Raising a lower bound with T1 and T2 operators, a few at a time: 6 electrons in 6 orbitals of Zn(NH₂)Cl

Zn(NH₂)Cl, linear at the metal. Bond lengths in Å: Zn–N 1.83; N–H3 1.02. We keep 6 electrons in 6 atom-centred combinations of RHF/def2-SVP orbitals, and freeze the other 50. They are 1 = sp(N→H3), 2 = s(H3), 3 = sp(Zn→N), 4 = sp(N→Zn), 5 = p(N), 6 = p(Zn).

Let a_p and b_p remove an up and a down electron from orbital p, and E_pq = a_p†a_q + b_p†b_q. Then H = Σ h_pq E_pq + ½ Σ (pq|rs) (E_pq E_rs − δ_qr E_ps) is defined by these rounded integrals, with h_pq = h_qp and (pq|rs) = (qp|rs) = (rs|pq). Any others are set to zero. That can drop small repulsion integrals. With that and the rounding, this H is only a model of the active space. Energies are in millihartree.
h11 = −3493, h22 = −2320, h33 = −1782, h44 = −3470, h55 = −3099, h66 = −1305, h12 = −399, h13 = −115, h14 = −157, h23 = −66, h24 = −134, h34 = −278, h56 = −21
(11|11) = 929, (11|22) = 528, (11|33) = 320, (11|44) = 688, (11|55) = 676, (11|66) = 243, (22|22) = 795, (22|33) = 238, (22|44) = 376, (22|55) = 401, (22|66) = 189, (33|33) = 379, (33|44) = 387, (33|55) = 324, (33|66) = 327, (44|44) = 886, (44|55) = 652, (44|66) = 284, (55|55) = 661, (55|66) = 252, (66|66) = 352
(12|12) = 18, (13|13) = 8, (14|14) = 58, (15|15) = 66, (16|16) = 2, (23|23) = 2, (24|24) = 9, (25|25) = 6, (34|34) = 14, (35|35) = 9, (36|36) = 60, (45|45) = 75, (46|46) = 2, (56|56) = 6
(11|12) = −3, (11|13) = 43, (11|14) = 27, (11|23) = −9, (11|24) = 21, (11|34) = −18, (11|56) = −27, (22|12) = 27, (22|13) = 26, (22|14) = 22, (22|23) = −12, (22|24) = −16, (22|34) = −2, (22|56) = −3, (33|12) = −4, (33|13) = −6, (33|23) = −7, (33|24) = 15, (33|34) = 21, (33|56) = 5, (44|12) = −30, (44|13) = 17, (44|14) = −4, (44|23) = −10, (44|24) = 48, (44|34) = −6, (44|56) = −17, (55|12) = −14, (55|13) = 26, (55|14) = 4, (55|23) = −6, (55|24) = 26, (55|34) = −5, (55|56) = −19, (66|12) = −2, (66|13) = −7, (66|23) = −7, (66|24) = 10, (66|34) = 9
(12|14) = 8, (12|24) = −4, (12|34) = 3, (12|56) = 3, (13|34) = −4, (13|56) = −2, (14|23) = 2, (14|24) = −10, (14|34) = 2, (15|16) = −7, (15|25) = 5, (15|35) = 10, (15|36) = 8, (15|45) = 33, (15|46) = −2, (16|36) = −4, (16|45) = −4, (25|35) = 3, (25|36) = 3, (25|45) = 5, (26|36) = −2, (34|56) = 6, (35|36) = 13, (35|45) = 10, (35|46) = 2, (36|45) = 19, (45|46) = −3

E₀ is the lowest energy of this finite-basis H for 6 electrons with total spin 0. ⟨H⟩ is linear in the moments γ_pq = ⟨E_pq⟩ and Γ(pq|rs) = ⟨E_pq E_rs⟩ − δ_qr γ_ps, the spin-free one- and two-electron reduced density matrices (RDMs). As H is real, we can take the state to be real, with γ_pq = γ_qp and Γ(pq|rs) = Γ(rs|pq) = Γ(qp|sr). Minimizing ⟨H⟩ over all values of the moments that meet a chosen set of necessary conditions is a semidefinite program, and gives a lower bound (the variational 2-RDM method, or bootstrap).

Our operators are the excitations E_pq, the triplet excitations M_pq = √6 b_p†a_q, the singlet pairs S_pq = b_q a_p + b_p a_q, the triplet pairs T_pq = √6 a_q a_p, the hole pairs S† and T†, and c_p = √2 a_p and c†. The square roots only clear fractions. Averaging a state over all directions of its spin leaves γ and Γ unchanged, so we always do so, for trial states too. Then γ and Γ determine the averages of our operators' products, through ⟨a_p†a_q⟩ = γ_pq/2, ⟨a_p†b_r†b_s a_q⟩ = [2Γ(pq|rs) + Γ(ps|rq)]/6 and ⟨a_p†a_r†a_s a_q⟩ = [Γ(pq|rs) − Γ(ps|rq)]/6, and the same with a and b exchanged.

The N-representability conditions that we impose are:
- Sum rules, two for the number of electrons and one for the total spin: Σ γ_pp = 6, Σ_r Γ(pq|rr) = 5γ_pq and Σ_r Γ(pr|rq) = −γ_pq.
- The square O†O has ⟨O†O⟩ ≥ 0 for every real combination O of the operators in a chosen basis, so that their moment matrix ⟨A†B⟩ is positive semidefinite. It has a block for each type of operator, and the constant 1 counts as type E. Complete blocks give the P (S, T), Q (S†, T†) and G (E, M) conditions.

For a cubic operator O, the three-body terms cancel in the anticommutator {O†, O} = O†O + OO†, which we take as its square. So ⟨{O†, O}⟩ ≥ 0 is one more condition on the same moments (Erdahl). Cubic operators in the basis get blocks of their own, with entries ⟨{A†, B}⟩. The blocks Ec and Ma hold the products E_pq c_r (spin 1/2) and M_pq a_r (spin 3/2), and if complete they give the T2 condition. Sc and Ta hold S_pq c_r (spin 1/2) and T_pq a_r (spin 3/2), and give T1. Not all are independent, as S_pq c_r + S_qr c_p + S_rp c_q = 0. As in the T2′ condition, block Ec can also take linear operators L′ and L″, through ⟨(O + L′)†(O + L′) + (O + L″)(O + L″)†⟩ ≥ 0.

This H is small enough to diagonalize, so we do that first. To make a trial state, we take the main kets of the exact lowest state, and optimize and round their amplitudes. This trial state, which we don't normalize, gives an upper bound. In its kets, pq creates the singlet pair a_p†b_q† + a_q†b_p†, and pp creates a_p†b_p†.
ψ = 500|12 44 55⟩ + 489|11 44 55⟩ + 373|11 34 55⟩ + 355|22 44 55⟩ + 346|12 34 55⟩ + 213|22 34 55⟩ + 195|11 33 55⟩ + 183|11 44 56⟩ + 167|12 44 56⟩ + 157|12 33 55⟩ + 107|11 34 56⟩ + 96|22 44 56⟩ + 87|12 34 56⟩ + 85|22 33 55⟩ + 42|22 34 56⟩ + 36|11 33 56⟩ + 32|11 44 66⟩ + 25|12 33 56⟩ + 22|12 44 66⟩ − 17|11 33 44⟩ − 16|11 22 55⟩ − 15|11 22 44⟩ − 14|12 33 44⟩ + 13|11 36 45⟩ − 12|14 33 55⟩ + 11|11 34 66⟩ + 11|15 26 44⟩ + 10|12 36 45⟩ + 10|14 23 55⟩ + 10|22 33 56⟩ + 10|22 44 66⟩ − 9|11 22 34⟩ − 9|11 24 55⟩ − 9|14 22 55⟩ − 9|24 33 55⟩ − 8|11 55 66⟩ − 8|13 22 55⟩ + 8|13 44 56⟩ − 7|11 23 44⟩ − 7|22 33 44⟩ − 7|33 44 55⟩ + 6|12 34 66⟩ − 6|12 55 66⟩ − 6|14 33 56⟩ + 6|15 26 34⟩ + 6|23 44 56⟩ − 5|11 22 56⟩ + 5|13 22 44⟩ + 5|22 36 45⟩ − 4|11 23 55⟩ + 4|13 44 55⟩ + 4|15 22 46⟩ − 4|24 33 56⟩ − 3|11 22 33⟩ + 3|11 24 33⟩ + 3|11 26 45⟩ − 3|13 22 56⟩ + 3|14 23 56⟩ − 3|22 55 66⟩ − 2|11 24 56⟩ + 2|13 44 66⟩ + 2|15 26 33⟩ + 2|16 22 45⟩ + 2|22 34 66⟩
Its energy is U ≈ −11547.504, and its correlation energy, counted from the determinant of its most occupied natural orbitals, is 40. The orbitals hold 1.20, 0.80, 0.54, 1.46, 1.86 and 0.14 electrons. By the gap we mean U minus the lower bound, and by a gain or loss a rise or fall of the lower bound. We also use E₀ to judge our progress and decide when to stop.

We start with every linear and quadratic operator in the basis. The bound is then −11549.525.

At each step we look for single operators or small groups that would rule out the current minimizer, and shortlist them, mainly by cheap estimates that use ψ. We try each candidate by solving again, and keep the one that raises the bound most per operator. Those that we show or work through are picked afterwards: the winner, and a sample that favours large gains and violations. Choices are made before rounding, and ties or very near ties are broken arbitrarily. Gains, losses and computed bounds follow from the rounded gaps, so a very small gain or loss shows as zero. Moments, matrix entries, weights and other diagnostics are each rounded from unrounded values, so they can disagree in the last digits, or show as zero when small. Numbers are computed in floating point unless they are called proved. Proved bounds are rounded outwards, and the windows between them come from the printed numbers, as do percentages. By the minimizer we mean the optimal moments, taken near their analytic centre if they aren't unique.

The dual solution is a certificate: it writes ⟨H⟩ as the bound plus nonnegative terms, such as weighted squares. A term's slack is its value in ψ, so the slacks add up to the gap and show where the bound, or ψ, falls short. In a tight certificate, an operator's square can therefore have a large weight only if the operator nearly annihilates ψ. A certificate's split into squares isn't unique, so squares that we quote in different places can come from different splits. If a square averages to −v at the minimizer, forcing it up to zero should raise the bound by about kv²/2, where k is its stiffness. A new operator often gains more than that, since it allows other squares too. One extra solve gives the stiffness of every square: 1/k = gᵀ(∇²Φ)⁻¹g, where g is the gradient of that average with respect to the independent moments, and Φ = −μ Σ log det is the interior-point solver's barrier, summed over the blocks and scalar inequalities, at the central path's point with μ = gap/200.

Step 1. The gap is 2.021. We try 27 candidates, and show 10.
Slack in each block or other part of the certificate, leaving out any that rounds to zero: E 1.21, M 0.41, S 0.14, S† 0.20, T 0.03, T† 0.03.
Terms with most slack, taking at most one from each block: the square of E11 + 0.75 E22 + 0.31 E41 − 2.23 + … with weight 307 has 0.37; the square of M11 − 0.53 M12 + 0.47 M22 − 0.2 M33 + … with weight 77 has 0.27; the square of S44† + 0.73 S34† + 0.5 S55† + 0.41 S11† + … with weight 54 has 0.12.
The off-diagonal moments that lower the minimizer's energy most, relative to ψ, are Γ(24|44) = −0.011 (−0.003 in ψ; coefficient 96 in ⟨H⟩, counting every term with this moment), γ14 = −0.0050 (−0.0066 in ψ; coefficient −314 in ⟨H⟩), Γ(13|55) = 0.019 (0.028 in ψ; coefficient 52 in ⟨H⟩) and Γ(15|54) = 0.000 (0.004 in ψ; coefficient 66 in ⟨H⟩).
add | lowest eigenvector of the enlarged matrix | eigenvalue −v | eigenvector's square in ψ | k | kv²/2 | gain
M61a2 | M61a2 | −0.00035 | 0.0037 | 14000 | 0.001 | 0.001
S11c4, S22c4, S23c1 | 0.7 S23c1 + 0.6 S22c4 − 0.2 S11c4 | −0.0039 | 0.0037 | 5200 | 0.040 | 0.023
T12a5 | T12a5 | −0.00094 | 0.0024 | 20000 | 0.009 | 0.009
T12a5, T14a5, T24a5 | T12a5 + 0.09 T24a5 − 0.08 T14a5 | −0.0028 | 0.0014 | 21000 | 0.082 | 0.082
T12a5, T14a6 | T12a5 + 0.04 T14a6 | −0.0020 | 0.0023 | 20000 | 0.040 | 0.042
T12a5, T23a6 | T12a5 + 0.025 T23a6 | −0.0024 | 0.0022 | 20000 | 0.058 | 0.063
T12a5, T24a6 | T12a5 − 0.03 T24a6 | −0.0020 | 0.0023 | 20000 | 0.040 | 0.041
T14a5, T34a6 | T34a6 − 0.025 T14a5 | −0.0024 | 0.0022 | 20000 | 0.058 | 0.063
T24a5, T34a6 | T34a6 − 0.03 T24a5 | −0.0022 | 0.0023 | 21000 | 0.051 | 0.054
T34a5, T34a6 | 0.9 T34a6 − 0.4 T34a5 | −0.0020 | 0.0023 | 18000 | 0.036 | 0.036
We keep T12a5 and T23a6. The new certificate has T23a6 in the square of T12a5 + 0.023 T23a6, with weight 49, and its cross terms with T23a6 supply −2.2 of the coefficient −4 of Γ(13|56) in ⟨H⟩.

Step 2. The gap is 1.958. We try 30 candidates, and show 5.
Gains from some candidates: M12a5, M21a5 and M61a2 → 0.003; T12a4, T13a4 and T23a4 → 0.057; T15a6, T25a6 and T35a6 → 0.057; T25a6, T35a6 and T45a6 → 0.053; T35a6 and T45a6 → 0.012.
A larger group can help where its members can't. So when progress is slow, we may also add many of a block's operators at once, and repeatedly drop those that the certificate needs least. Of the groups along the way that are small enough for one step (never over 14) and keep over 15% of the gain that the pruning starts with, we take the one that gains most per operator. Blocks that are hardly violated or lack fewer than four operators are left out. A dash means that the operators added gain too little to be worth pruning, or that pruning left no such group. In blocks Ec, Ma and Sc the pruning starts from only 64 of the missing operators.
block | lowest eigenvalue if complete | missing operators | gain from all | group left by pruning | its gain | per operator
Ec | −0.014 | 228 | 1.824 | – | – | –
Ma | −0.011 | 90 | 1.377 | M11a5, M11a6, M12a5, M12a6, M21a5, M21a6, M22a5, M22a6, M33a5, M33a6, M42a6, M44a6, M61a2 | 0.261 | 0.020
Sc | −0.018 | 90 | 1.363 | S11c5, S11c6, S12c6, S14c5, S15c2, S22c5, S24c5, S25c1, S33c5, S34c5, S44c5, S45c3, S55c6 | 0.266 | 0.020
Ta | −0.0045 | 18 | 0.145 | T13a6, T15a6, T25a6, T34a5, T34a6, T35a6 | 0.097 | 0.016
We keep S11c5, S11c6, S12c6, S14c5, S15c2, S22c5, S24c5, S25c1, S33c5, S34c5, S44c5, S45c3 and S55c6.

Step 3. The gap is 1.692. We try 30 candidates, and show 6.
The minimizer has Γ(12|21) = 0.562 (0.559 in ψ; coefficient 18 in ⟨H⟩) and Γ(23|34) = 0.016 (0.010 in ψ; coefficient 0 in ⟨H⟩). For A = T12a4, B = T12a3 and C = T13a4,
⟨{A†, A}⟩ = 6 − 3γ11 − 3γ22 − 3γ44 + Γ(11|22) + Γ(11|44) − Γ(12|21) − Γ(14|41) + Γ(22|44) − Γ(24|42) = 0.0008
⟨{A†, B}⟩ = −3γ34 + Γ(11|34) − Γ(13|41) + Γ(22|34) − Γ(23|42) = −0.0024, ⟨{B†, B}⟩ = 6 − 3γ11 − 3γ22 − 3γ33 + Γ(11|22) + Γ(11|33) − Γ(12|21) − Γ(13|31) + Γ(22|33) − Γ(23|32) = 0.002
⟨{A†, C}⟩ = −3γ23 + Γ(11|23) − Γ(12|31) + Γ(23|44) − Γ(24|43) = 0.0025, ⟨{B†, C}⟩ = 3γ24 − Γ(11|24) + Γ(12|41) + Γ(23|34) − Γ(24|33) = 0.0015, ⟨{C†, C}⟩ = 6 − 3γ11 − 3γ33 − 3γ44 + Γ(11|33) + Γ(11|44) − Γ(13|31) − Γ(14|41) + Γ(33|44) − Γ(34|43) = 0.003
So O = A + 0.7B − 0.7C has ⟨{O†, O}⟩ = −0.0051, against 0.0024 in ψ.
Adding T12a3, T12a4 and T13a4 would give the enlarged matrix the lowest eigenvalue −0.0026, whose eigenvector's square has stiffness 11000, which suggests a gain of 0.037. They gain 0.041, though none of them helps alone.
Other candidates:
add | eigenvector | −v | in ψ | k | kv²/2 | gain
S23c6 | 0.8 S55c6 − 0.3 S15c2 − 0.2 S11c6 + 0.03 S23c6 + … | −0.00062 | 0.0016 | 25000 | 0.005 | 0.019
S33c6, S34c6, S36c4 | 0.5 S33c5 − 0.4 S22c5 − 0.4 S34c6 + 0.4 S36c4 + … | −0.0039 | 0.0027 | 6800 | 0.052 | 0.119
S36c4 | 0.6 S36c4 − 0.4 S34c5 + 0.4 S33c5 − 0.4 S22c5 + … | −0.0020 | 0.0035 | 7700 | 0.015 | 0.022
S44c6 | 0.6 S44c6 − 0.5 S34c5 − 0.4 S15c2 + 0.3 S45c3 + … | −0.0028 | 0.0025 | 15000 | 0.059 | 0.093
S45c1 | 0.8 S15c2 − 0.4 S45c3 − 0.3 S25c1 + 0.015 S45c1 + … | −0.00024 | 0.0022 | 120000 | 0.003 | 0.016
We keep S44c6, which takes three electrons from sp(N→Zn) and p(Zn). To see why S44c6 and S34c5 go together, note that S44c6|12 44 56⟩ = S34c5|12 34 55⟩. These kets have amplitudes 167 and 346 in ψ, so they cancel in S44c6 − 0.48 S34c5. Its square averages to 0.22 in ψ, against 0.75 for S44c6 alone. The new certificate has S44c6 in the square of S15c2 − 0.83 S44c6 + 0.64 S34c5 − 0.26 S44c5 + …, with weight 21, and its cross terms with S44c6 supply −36 of the coefficient −42 of γ56 in ⟨H⟩.

Step 4. The gap is 1.599. We try 46 candidates, and show 8.
The minimizer has γ66 = 0.1446 (0.1422 in ψ) and Γ(25|53) = −0.0064 (−0.0092 in ψ; coefficient 6 in ⟨H⟩). For A = T35a6 and B = T25a6,
⟨{A†, A}⟩ = 6 − 3γ33 − 3γ55 − 3γ66 + Γ(33|55) + Γ(33|66) − Γ(35|53) − Γ(36|63) + Γ(55|66) − Γ(56|65) = 0.0017
⟨{A†, B}⟩ = −3γ23 + Γ(23|55) + Γ(23|66) − Γ(25|53) − Γ(26|63) = −0.00255, ⟨{B†, B}⟩ = 6 − 3γ22 − 3γ55 − 3γ66 + Γ(22|55) + Γ(22|66) − Γ(25|52) − Γ(26|62) + Γ(55|66) − Γ(56|65) = 0.0026
So O = A + 0.8B has ⟨{O†, O}⟩ = −0.00072, against 0.0017 in ψ.
Adding T25a6 and T35a6 would give eigenvalue −0.00046 and stiffness 17000, so we expect 0.002. They gain 0.001, though neither helps alone.
Other candidates:
add | eigenvector | −v | in ψ | k | kv²/2 | gain
S13c6 | 0.8 S55c6 − 0.3 S15c2 + 0.3 S34c5 − 0.04 S13c6 + … | −0.00060 | 0.0015 | 42000 | 0.008 | 0.019
S14c6 | 0.7 S55c6 + 0.3 S34c5 − 0.3 S44c6 + 0.1 S14c6 + … | −0.0011 | 0.0017 | 28000 | 0.017 | 0.029
S22c6, S33c6, S34c6 | 0.5 S22c5 + 0.4 S34c6 − 0.4 S12c6 − 0.4 S33c5 + … | −0.0033 | 0.0024 | 10000 | 0.054 | 0.120
S22c6, S66c5 | 0.6 S55c6 + 0.4 S22c5 − 0.4 S66c5 − 0.4 S12c6 + … | −0.0025 | 0.0020 | 4400 | 0.014 | 0.024
S33c6, S34c6 | 0.5 S34c6 − 0.4 S33c5 + 0.4 S22c5 + 0.4 S45c3 + … | −0.0022 | 0.0023 | 16000 | 0.039 | 0.078
S36c4 | 0.5 S36c4 − 0.4 S45c3 − 0.3 S22c5 + 0.3 S55c6 + … | −0.00076 | 0.0023 | 20000 | 0.006 | 0.016
T12a3, T12a4, T13a4 | 0.7 T12a4 − 0.6 T13a4 + 0.4 T12a3 | −0.0012 | 0.0012 | 13000 | 0.009 | 0.009
We keep S22c6, S33c6 and S34c6. Note that (S34c6)†|12 34 55⟩ = −(S33c6)†|12 44 55⟩ and (S34c6)†|14 23 55⟩ = 0.5 (S33c6)†|12 44 55⟩. In ψ, |12 34 55⟩, |14 23 55⟩ and |12 44 55⟩ have amplitudes 346, 10 and 500, so they cancel in the adjoint of S34c6 + 0.68 S33c6. Its square averages to 0.16 in ψ, against 1.8 for S34c6 alone.

Step 5. The gap is 1.479. We try 48 candidates, and show 9.
Slack by part: E 0.64, M 0.25, S 0.06, S† 0.06, T 0.04, T† 0.03, Sc 0.35, Ta 0.05.
Terms with most slack: the square of E11 + 0.81 E22 + 0.54 E41 − 1.49 + … with weight 100 has 0.23; the square of M11 − 0.59 M12 + 0.33 M21 − 0.32 M44 + … with weight 48 has 0.15; the square of S15c2 − 0.96 S45c3 − 0.57 S44c6 − 0.43 S55c6 + … with weight 39 has 0.14.
The minimizer has Γ(12|21) = 0.5615 (0.5585 in ψ; coefficient 18 in ⟨H⟩). For A = S14c2, B = S24c1 and C = S44c2,
⟨{A†, A}⟩ = 4 − 2γ11 − 2γ22 − 2γ44 + Γ(11|22) + 2Γ(11|44) + 2Γ(14|41) + Γ(22|44) = 0.53374
⟨{A†, B}⟩ = −2 + γ11 + γ22 + γ44 − Γ(11|44) + Γ(12|21) − Γ(14|41) − Γ(22|44) − Γ(24|42) = 0.56243, ⟨{B†, B}⟩ = 4 − 2γ11 − 2γ22 − 2γ44 + Γ(11|22) + Γ(11|44) + 2Γ(22|44) + 2Γ(24|42) = 0.59283
⟨{A†, C}⟩ = −4γ14 + 2Γ(14|22) + 4Γ(14|44) = 0.010, ⟨{B†, C}⟩ = 2γ14 + 2Γ(12|24) − 2Γ(14|44) = −0.032, ⟨{C†, C}⟩ = 8 − 4γ22 − 8γ44 + 4Γ(22|44) + 4Γ(44|44) = 1.97
So O = A − 0.95B − 0.02C has ⟨{O†, O}⟩ = −0.00068, against 0.0081 in ψ.
Adding S14c2, S24c1 and S44c2 would give eigenvalue −0.00037 and stiffness 13000, so we expect 0.001. They gain 0.001.
Other candidates:
add | eigenvector | −v | in ψ | k | kv²/2 | gain
S13c5 | 0.5 S55c6 − 0.4 S44c6 − 0.3 S11c6 + 0.1 S13c5 + … | −0.00085 | 0.0012 | 31000 | 0.011 | 0.019
S15c4 | 0.6 S15c2 − 0.6 S45c3 − 0.4 S44c6 − 0.017 S15c4 + … | −0.00032 | 0.0014 | 210000 | 0.011 | 0.026
S16c4 | 0.7 S45c3 − 0.4 S55c6 + 0.3 S44c6 + 0.03 S16c4 + … | −0.00040 | 0.0013 | 120000 | 0.010 | 0.022
S26c1 | 0.5 S26c1 + 0.4 S15c2 + 0.4 S11c6 − 0.3 S33c5 + … | −0.00058 | 0.0015 | 35000 | 0.006 | 0.013
S36c4 | 0.6 S36c4 + 0.5 S33c5 − 0.3 S15c2 − 0.3 S22c5 + … | −0.00084 | 0.0013 | 50000 | 0.018 | 0.032
S45c1 | 0.6 S15c2 − 0.6 S45c3 − 0.4 S44c6 + 0.017 S45c1 + … | −0.00032 | 0.0014 | 210000 | 0.011 | 0.026
S66c5 | 0.5 S66c5 − 0.4 S55c6 − 0.3 S25c1 − 0.3 S34c6 + … | −0.0012 | 0.0019 | 8800 | 0.006 | 0.015
T12a3, T12a4, T13a4 | 0.7 T12a4 − 0.6 T13a4 + 0.4 T12a3 | −0.00086 | 0.0012 | 14000 | 0.005 | 0.006
We keep S36c4, which takes three electrons from sp(Zn→N), sp(N→Zn) and p(Zn).

Step 6. The gap is 1.447. We try 31 candidates, and show 9.
The minimizer has Γ(23|32) = −0.217 (−0.213 in ψ; coefficient 2 in ⟨H⟩) and Γ(22|22) = 0.2371 (0.2393 in ψ). For A = S23c1, B = S22c4 and C = S11c4,
⟨{A†, A}⟩ = 4 − 2γ11 − 2γ22 − 2γ33 + Γ(11|22) + Γ(11|33) + 2Γ(22|33) + 2Γ(23|32) = 0.5333
⟨{A†, B}⟩ = 2Γ(14|32) = −0.8656, ⟨{B†, B}⟩ = 8 − 8γ22 − 4γ44 + 4Γ(22|22) + 4Γ(22|44) = 1.5029
⟨{A†, C}⟩ = −2Γ(12|43) − 2Γ(13|42) = −0.7511, ⟨{B†, C}⟩ = 4Γ(12|12) = 1.5271, ⟨{C†, C}⟩ = 8 − 8γ11 − 4γ44 + 4Γ(11|11) + 4Γ(11|44) = 1.986
So O = A + 0.9B − 0.3C has ⟨{O†, O}⟩ = −0.0027, against 0.0075 in ψ.
Adding S11c4, S22c4 and S23c1 would give eigenvalue −0.0017 and stiffness 11000, so we expect 0.016. They gain 0.014, though none of them helps alone.
Other candidates:
add | eigenvector | −v | in ψ | k | kv²/2 | gain
S16c3 | 0.6 S15c2 − 0.4 S55c6 − 0.4 S36c4 − 0.024 S16c3 + … | −0.00037 | 0.0016 | 130000 | 0.009 | 0.016
S23c6 | 0.4 S36c4 + 0.4 S55c6 − 0.3 S11c6 + 0.04 S23c6 + … | −0.00092 | 0.0011 | 28000 | 0.012 | 0.022
S25c4 | 0.7 S45c3 − 0.5 S36c4 + 0.3 S44c6 + 0.021 S25c4 + … | −0.00029 | 0.00071 | 160000 | 0.007 | 0.020
S26c3 | 0.6 S15c2 − 0.5 S36c4 + 0.3 S45c3 + 0.03 S26c3 + … | −0.00065 | 0.0016 | 87000 | 0.018 | 0.030
S46c1 | 0.6 S45c3 + 0.4 S34c5 − 0.4 S25c1 − 0.03 S46c1 + … | −0.00026 | 0.0012 | 250000 | 0.008 | 0.016
S46c2 | 0.5 S25c1 + 0.5 S44c6 − 0.4 S34c5 − 0.019 S46c2 + … | −0.00019 | 0.0016 | 63000 | 0.001 | 0.004
S66c5 | 0.6 S66c5 − 0.4 S55c6 − 0.3 S25c1 + 0.3 S36c4 + … | −0.0018 | 0.0014 | 11000 | 0.018 | 0.044
T12a6 | 0.8 T12a5 − 0.6 T12a6 + 0.03 T23a6 | −0.00032 | 0.0013 | 31000 | 0.002 | 0.003
We keep S66c5, which takes three electrons from p(N) and p(Zn). Since S66c5 takes an electron from the nearly empty p(Zn), and its adjoint puts an electron into the nearly full p(N), both nearly annihilate ψ, and its square averages to only 0.0055 there. The new certificate has S66c5 in the square of S36c4 + 0.48 S66c5 + 0.45 S33c5 − 0.42 S25c1 + …, with weight 35.

Step 7. The gap is 1.403. We try 48 candidates, and show 9.
The minimizer has γ66 = 0.1444 (0.1422 in ψ) and γ23 = 0.0137 (0.0126 in ψ; coefficient −132 in ⟨H⟩). For A = T35a6, B = T25a6 and C = T15a6,
⟨{A†, A}⟩ = 6 − 3γ33 − 3γ55 − 3γ66 + Γ(33|55) + Γ(33|66) − Γ(35|53) − Γ(36|63) + Γ(55|66) − Γ(56|65) = 0.0014
⟨{A†, B}⟩ = −3γ23 + Γ(23|55) + Γ(23|66) − Γ(25|53) − Γ(26|63) = −0.0023, ⟨{B†, B}⟩ = 6 − 3γ22 − 3γ55 − 3γ66 + Γ(22|55) + Γ(22|66) − Γ(25|52) − Γ(26|62) + Γ(55|66) − Γ(56|65) = 0.0026
⟨{A†, C}⟩ = −3γ13 + Γ(13|55) + Γ(13|66) − Γ(15|53) − Γ(16|63) = 0.0019, ⟨{B†, C}⟩ = −3γ12 + Γ(12|55) + Γ(12|66) − Γ(15|52) − Γ(16|62) = −0.0003, ⟨{C†, C}⟩ = 6 − 3γ11 − 3γ55 − 3γ66 + Γ(11|55) + Γ(11|66) − Γ(15|51) − Γ(16|61) + Γ(55|66) − Γ(56|65) = 0.004
So O = A + 0.7B − 0.4C has ⟨{O†, O}⟩ = −0.0013, against 0.0018 in ψ.
Adding T15a6, T25a6 and T35a6 would give eigenvalue −0.00083 and stiffness 15000, so we expect 0.005. They gain 0.007, though none of them helps alone.
Other candidates:
add | eigenvector | −v | in ψ | k | kv²/2 | gain
M11a2, M21a2, M42a4 | 0.8 M11a2 − 0.6 M21a2 + 0.022 M42a4 | −0.000086 | 0.0020 | 30000 | <0.001 | 0.000
S15c4 | 0.6 S45c3 − 0.5 S36c4 + 0.3 S44c6 + 0.022 S15c4 + … | −0.00045 | 0.00070 | 170000 | 0.017 | 0.037
S23c6 | 0.5 S55c6 + 0.4 S36c4 − 0.3 S11c6 + 0.04 S23c6 + … | −0.00085 | 0.0011 | 28000 | 0.010 | 0.023
S25c4 | 0.7 S45c3 − 0.6 S36c4 + 0.3 S44c6 + 0.024 S25c4 + … | −0.00038 | 0.00057 | 190000 | 0.014 | 0.032
S26c3 | 0.6 S15c2 − 0.5 S36c4 + 0.3 S45c3 + 0.03 S26c3 + … | −0.00067 | 0.0014 | 93000 | 0.021 | 0.035
S45c1 | 0.6 S45c3 − 0.5 S36c4 + 0.3 S44c6 − 0.022 S45c1 + … | −0.00045 | 0.00071 | 170000 | 0.017 | 0.037
S45c2 | 0.7 S45c3 − 0.6 S36c4 + 0.3 S44c6 − 0.024 S45c2 + … | −0.00038 | 0.00057 | 190000 | 0.014 | 0.032
T12a3, T12a4, T13a4 | 0.7 T12a4 − 0.6 T13a4 + 0.4 T12a3 | −0.0010 | 0.0012 | 14000 | 0.007 | 0.009
We keep S15c4, which takes three electrons from sp(N→H3), sp(N→Zn) and p(N).

Step 8. The gap is 1.366. We try 48 candidates, and show 7.
The minimizer has Γ(25|52) = −0.737 (−0.741 in ψ; coefficient 6 in ⟨H⟩) and Γ(12|21) = 0.5614 (0.5585 in ψ; coefficient 18 in ⟨H⟩). For A = T12a5, B = T23a5, C = T14a5 and D = T23a6,
⟨{A†, A}⟩ = 6 − 3γ11 − 3γ22 − 3γ55 + Γ(11|22) + Γ(11|55) − Γ(12|21) − Γ(15|51) + Γ(22|55) − Γ(25|52) = 0.00124
⟨{A†, B}⟩ = 3γ13 + Γ(12|23) − Γ(13|22) − Γ(13|55) + Γ(15|53) = 0.0086, ⟨{B†, B}⟩ = 6 − 3γ22 − 3γ33 − 3γ55 + Γ(22|33) + Γ(22|55) − Γ(23|32) − Γ(25|52) + Γ(33|55) − Γ(35|53) = 0.797
⟨{A†, C}⟩ = −3γ24 + Γ(11|24) − Γ(12|41) + Γ(24|55) − Γ(25|54) = 0.0074, ⟨{B†, C}⟩ = Γ(12|43) − Γ(13|42) = 1.181, ⟨{C†, C}⟩ = 6 − 3γ11 − 3γ44 − 3γ55 + Γ(11|44) + Γ(11|55) − Γ(14|41) − Γ(15|51) + Γ(44|55) − Γ(45|54) = 2.41
⟨{A†, D}⟩ = −Γ(13|56) + Γ(16|53) = −0.0546, ⟨{B†, D}⟩ = −3γ56 + Γ(22|56) − Γ(25|62) + Γ(33|56) − Γ(35|63) = −0.549, ⟨{C†, D}⟩ = 0, ⟨{D†, D}⟩ = 6 − 3γ22 − 3γ33 − 3γ66 + Γ(22|33) + Γ(22|66) − Γ(23|32) − Γ(26|62) + Γ(33|66) − Γ(36|63) = 2.41
So O = A + 0.08B − 0.04C + 0.04D has ⟨{O†, O}⟩ = −0.00060, against 0.0017 in ψ.
Adding T14a5 and T23a5 would give eigenvalue −0.00062 and stiffness 100000, so we expect 0.019. They gain 0.022, and separately they gain 0.000 and 0.000.
Other candidates:
add | eigenvector | −v | in ψ | k | kv²/2 | gain
M11a2, M21a2, M52a5 | 0.8 M11a2 − 0.6 M21a2 + 0.05 M52a5 | −0.00061 | 0.0019 | 43000 | 0.008 | 0.009
S13c5 | 0.5 S55c6 − 0.4 S25c1 − 0.3 S44c6 + 0.1 S13c5 + … | −0.00085 | 0.0012 | 28000 | 0.010 | 0.018
S16c4 | 0.6 S55c6 − 0.5 S15c2 − 0.5 S45c3 − 0.04 S16c4 + … | −0.00030 | 0.0014 | 120000 | 0.005 | 0.015
S25c4 | 0.7 S15c2 − 0.5 S25c1 − 0.3 S55c6 + 0.1 S25c4 + … | −0.00092 | 0.0014 | 49000 | 0.021 | 0.035
S45c2 | 0.7 S15c2 − 0.5 S25c1 − 0.3 S55c6 − 0.1 S45c2 + … | −0.00091 | 0.0014 | 49000 | 0.020 | 0.035
T13a5, T14a6, T34a6 | T34a6 − 0.2 T12a5 + 0.2 T14a6 − 0.1 T13a5 + … | −0.00084 | 0.0016 | 66000 | 0.023 | 0.029
We keep S25c4, which takes three electrons from s(H3), sp(N→Zn) and p(N).

Step 9. The gap is 1.331. We try 46 candidates, and show 8.
The minimizer has Γ(23|32) = −0.217 (−0.213 in ψ; coefficient 2 in ⟨H⟩) and Γ(22|22) = 0.2371 (0.2393 in ψ). For A = S23c1, B = S22c4 and C = S11c4,
⟨{A†, A}⟩ = 4 − 2γ11 − 2γ22 − 2γ33 + Γ(11|22) + Γ(11|33) + 2Γ(22|33) + 2Γ(23|32) = 0.5346
⟨{A†, B}⟩ = 2Γ(14|32) = −0.8666, ⟨{B†, B}⟩ = 8 − 8γ22 − 4γ44 + 4Γ(22|22) + 4Γ(22|44) = 1.5026
⟨{A†, C}⟩ = −2Γ(12|43) − 2Γ(13|42) = −0.7536, ⟨{B†, C}⟩ = 4Γ(12|12) = 1.5273, ⟨{C†, C}⟩ = 8 − 8γ11 − 4γ44 + 4Γ(11|11) + 4Γ(11|44) = 1.988
So O = A + 0.87B − 0.3C has ⟨{O†, O}⟩ = −0.0021, against 0.0071 in ψ.
Adding S11c4, S22c4 and S23c1 would give eigenvalue −0.0012 and stiffness 11000, so we expect 0.008. They gain 0.008, though none of them helps alone.
Other candidates:
add | eigenvector | −v | in ψ | k | kv²/2 | gain
S13c5 | 0.6 S55c6 − 0.3 S11c6 − 0.3 S44c6 + 0.1 S13c5 + … | −0.00073 | 0.0011 | 33000 | 0.009 | 0.015
S16c2 | 0.5 S16c2 − 0.3 S11c6 − 0.3 S15c2 − 0.3 S25c1 + … | −0.00042 | 0.0011 | 57000 | 0.005 | 0.013
S23c6 | 0.6 S55c6 + 0.4 S36c4 − 0.3 S11c6 + 0.04 S23c6 + … | −0.00071 | 0.00088 | 33000 | 0.008 | 0.019
S25c3 | 0.5 S36c4 − 0.4 S45c3 − 0.4 S25c1 + 0.06 S25c3 + … | −0.00050 | 0.00068 | 99000 | 0.012 | 0.027
S35c2 | 0.7 S15c2 − 0.3 S55c6 − 0.3 S45c3 − 0.05 S35c2 + … | −0.00042 | 0.00079 | 120000 | 0.011 | 0.024
T13a5, T14a5 | T12a5 + 0.05 T13a5 − 0.03 T14a5 + … | −0.00022 | 0.0020 | 150000 | 0.004 | 0.007
T14a5, T23a5 | T12a5 + 0.08 T23a5 − 0.04 T14a5 + 0.04 T23a6 | −0.00061 | 0.0017 | 110000 | 0.020 | 0.021
We keep S25c3, which takes three electrons from s(H3), sp(Zn→N) and p(N).

Step 10. The gap is 1.304. We try 44 candidates, and show 5.
Gains from some candidates: M11a2, M21a2 and M52a5 → 0.005; S13c5 → 0.012; S14c6 → 0.014; S24c6 → 0.010; S46c1 → 0.018.
We again add many operators at once and prune them. In blocks Ec, Ma and Sc the pruning starts from only 64 of the missing operators.
block | lowest eigenvalue if complete | missing operators | gain from all | group left by pruning | its gain | per operator
Ec | −0.0066 | 228 | 1.170 | – | – | –
Ma | −0.0063 | 90 | 0.748 | M11a2, M11a4, M12a3, M12a4, M21a2, M21a3, M21a4, M31a4, M41a3, M42a4, M51a6, M52a5, M52a6 | 0.179 | 0.014
Sc | −0.0068 | 68 | 0.709 | S11c2, S11c3, S11c4, S13c2, S13c4, S14c2, S14c3, S22c1, S23c1, S44c1, S44c2, S55c2 | 0.215 | 0.018
Ta | −0.0016 | 18 | 0.107 | T13a6, T34a6 | 0.042 | 0.021
We keep T13a6 and T34a6.

Step 11. The gap is 1.262. We try 46 candidates, and show 10.
add | eigenvector | −v | in ψ | k | kv²/2 | gain
M11a2, M21a2, M52a5 | 0.8 M11a2 − 0.6 M21a2 + 0.05 M52a5 | −0.00046 | 0.0018 | 41000 | 0.004 | 0.005
S13c5 | 0.6 S55c6 − 0.4 S44c6 − 0.3 S11c6 + 0.1 S13c5 + … | −0.00071 | 0.0012 | 29000 | 0.007 | 0.013
S13c6 | 0.7 S55c6 − 0.4 S15c2 − 0.3 S11c6 − 0.04 S13c6 + … | −0.00051 | 0.00082 | 40000 | 0.005 | 0.014
S14c6 | 0.8 S55c6 − 0.3 S11c6 − 0.2 S44c6 + 0.09 S14c6 + … | −0.00078 | 0.00088 | 31000 | 0.009 | 0.015
S23c6 | 0.7 S55c6 − 0.4 S11c6 − 0.4 S15c2 + 0.04 S23c6 + … | −0.00067 | 0.00091 | 30000 | 0.007 | 0.017
S26c3 | 0.6 S36c4 − 0.5 S15c2 + 0.4 S33c5 − 0.04 S26c3 + … | −0.00028 | 0.0010 | 100000 | 0.004 | 0.014
S26c4 | 0.5 S55c6 + 0.3 S34c5 − 0.3 S44c6 + 0.09 S26c4 + … | −0.00012 | 0.0013 | 39000 | <0.001 | 0.002
S46c1 | 0.7 S55c6 + 0.3 S36c4 − 0.3 S11c6 − 0.07 S46c1 + … | −0.00058 | 0.00076 | 52000 | 0.009 | 0.017
T15a6, T25a6, T35a6 | 0.8 T35a6 + 0.5 T25a6 − 0.3 T15a6 | −0.00087 | 0.0010 | 16000 | 0.006 | 0.008
T24a6 | 0.9 T34a6 − 0.3 T12a5 − 0.1 T13a6 + 0.04 T24a6 + … | −0.000072 | 0.0013 | 290000 | 0.001 | 0.003
We keep S23c6, which takes three electrons from s(H3), sp(Zn→N) and p(Zn).

Step 12. The gap is 1.245. We try 45 candidates, and show 6.
add | eigenvector | −v | in ψ | k | kv²/2 | gain
M11a2, M21a2, M52a5 | 0.8 M11a2 − 0.6 M21a2 + 0.05 M52a5 | −0.00043 | 0.0018 | 41000 | 0.004 | 0.005
S13c5 | 0.5 S55c6 − 0.4 S44c6 + 0.3 S34c5 + 0.1 S13c5 + … | −0.00045 | 0.0013 | 28000 | 0.003 | 0.006
S14c6 | 0.6 S55c6 + 0.4 S22c5 − 0.3 S34c6 + 0.2 S14c6 + … | −0.00091 | 0.0010 | 21000 | 0.009 | 0.019
S24c6 | 0.6 S36c4 + 0.5 S33c5 − 0.4 S55c6 + 0.1 S24c6 + … | −0.00026 | 0.0010 | 77000 | 0.003 | 0.011
S35c2 | 0.5 S33c5 − 0.4 S25c1 + 0.4 S36c4 − 0.09 S35c2 + … | −0.00020 | 0.0010 | 73000 | 0.001 | 0.006
T15a6, T25a6, T35a6 | 0.8 T35a6 + 0.5 T25a6 − 0.3 T15a6 | −0.00080 | 0.0010 | 16000 | 0.005 | 0.007
We keep S14c6, which takes three electrons from sp(N→H3), sp(N→Zn) and p(Zn).

At steps 1, 4 and 11 we also tried adding many operators at once and pruning them, but got no better small group. With 28 operators added, the bound is −11548.730 and the gap is 1.226. We stop here, after trying two more steps and undoing them, because they gain little per operator. The first one's best candidate, S13c5, would gain only 0.016. Adding many operators at once and pruning them gives no better small group.

To judge what completing one block would gain, we can add up kv²/2 over the negative eigenvectors that it would have at the last minimizer:
block | lowest eigenvalue | Σ kv²/2 | gain
Ec | −0.0065 | 2.9 | 1.092
Ma | −0.0060 | 0.85 | 0.672
Sc | −0.0065 | 0.47 | 0.631
Ta | −0.0016 | 0.10 | 0.077
Completing every cubic block would leave a gap of 0.133.

Call an orbital full if it holds over 1.5 electrons in ψ, empty if under 0.5, and otherwise half-full. This is what the bound loses when a whole class of operators is taken out of the basis, leaving aside the constant and any linear operators:
block | takes electrons from | puts them into | operators | loss
Sc | full, half-full, half-full | – | 13 | 0.634
Sc | empty, half-full, half-full | – | 9 | 0.415
Sc | empty, full, full | – | 1 | 0.152
Sc | empty, empty, full | – | 1 | 0.055
Ta | full, half-full, half-full | – | 1 | 0.009
Ta | empty, half-full, half-full | – | 3 | 0.057

The sum-of-squares certificate for the conditions that we chose, rounded to rational numbers and verified in exact arithmetic, proves E₀ ≥ −11548.731. These are some of its main squares:
weight | operator | slack
302 | E11 + 0.52 E44 − 0.48 E12 − 2.24 + … | 0.16
54 | M11 − 0.79 M12 + 0.43 M21 − 0.17 M56 + … | 0.10
66 | S45c3 + 0.53 S34c5 − 0.47 S15c2 + 0.39 S22c5 + … | 0.08
56 | S36c4 + 0.41 S33c5 − 0.38 S25c1 − 0.36 S11c6 + … | 0.06
34 | S55c6 − 0.81 S15c2 + 0.43 S25c1 − 0.25 S34c5 + … | 0.05
6.1 | S25c1 − 0.83 S34c5 + 0.77 S44c6 + 0.56 S34c6 + … | 0.03
Note that S15c2|12 44 55⟩ = S25c1|12 44 55⟩. So this ket of ψ is annihilated by S15c2 − S25c1. Its square averages to 0.0082 in ψ, against 0.55 for S15c2 alone.

With the trial state, we have proved −11548.731 ≤ E₀ ≤ −11547.504, a window of 1.227, or 3.1% of ψ's correlation energy. Our earlier diagonalization gave E₀ ≈ −11547.574, so the lower bound is off by 1.157 and the upper by 0.070.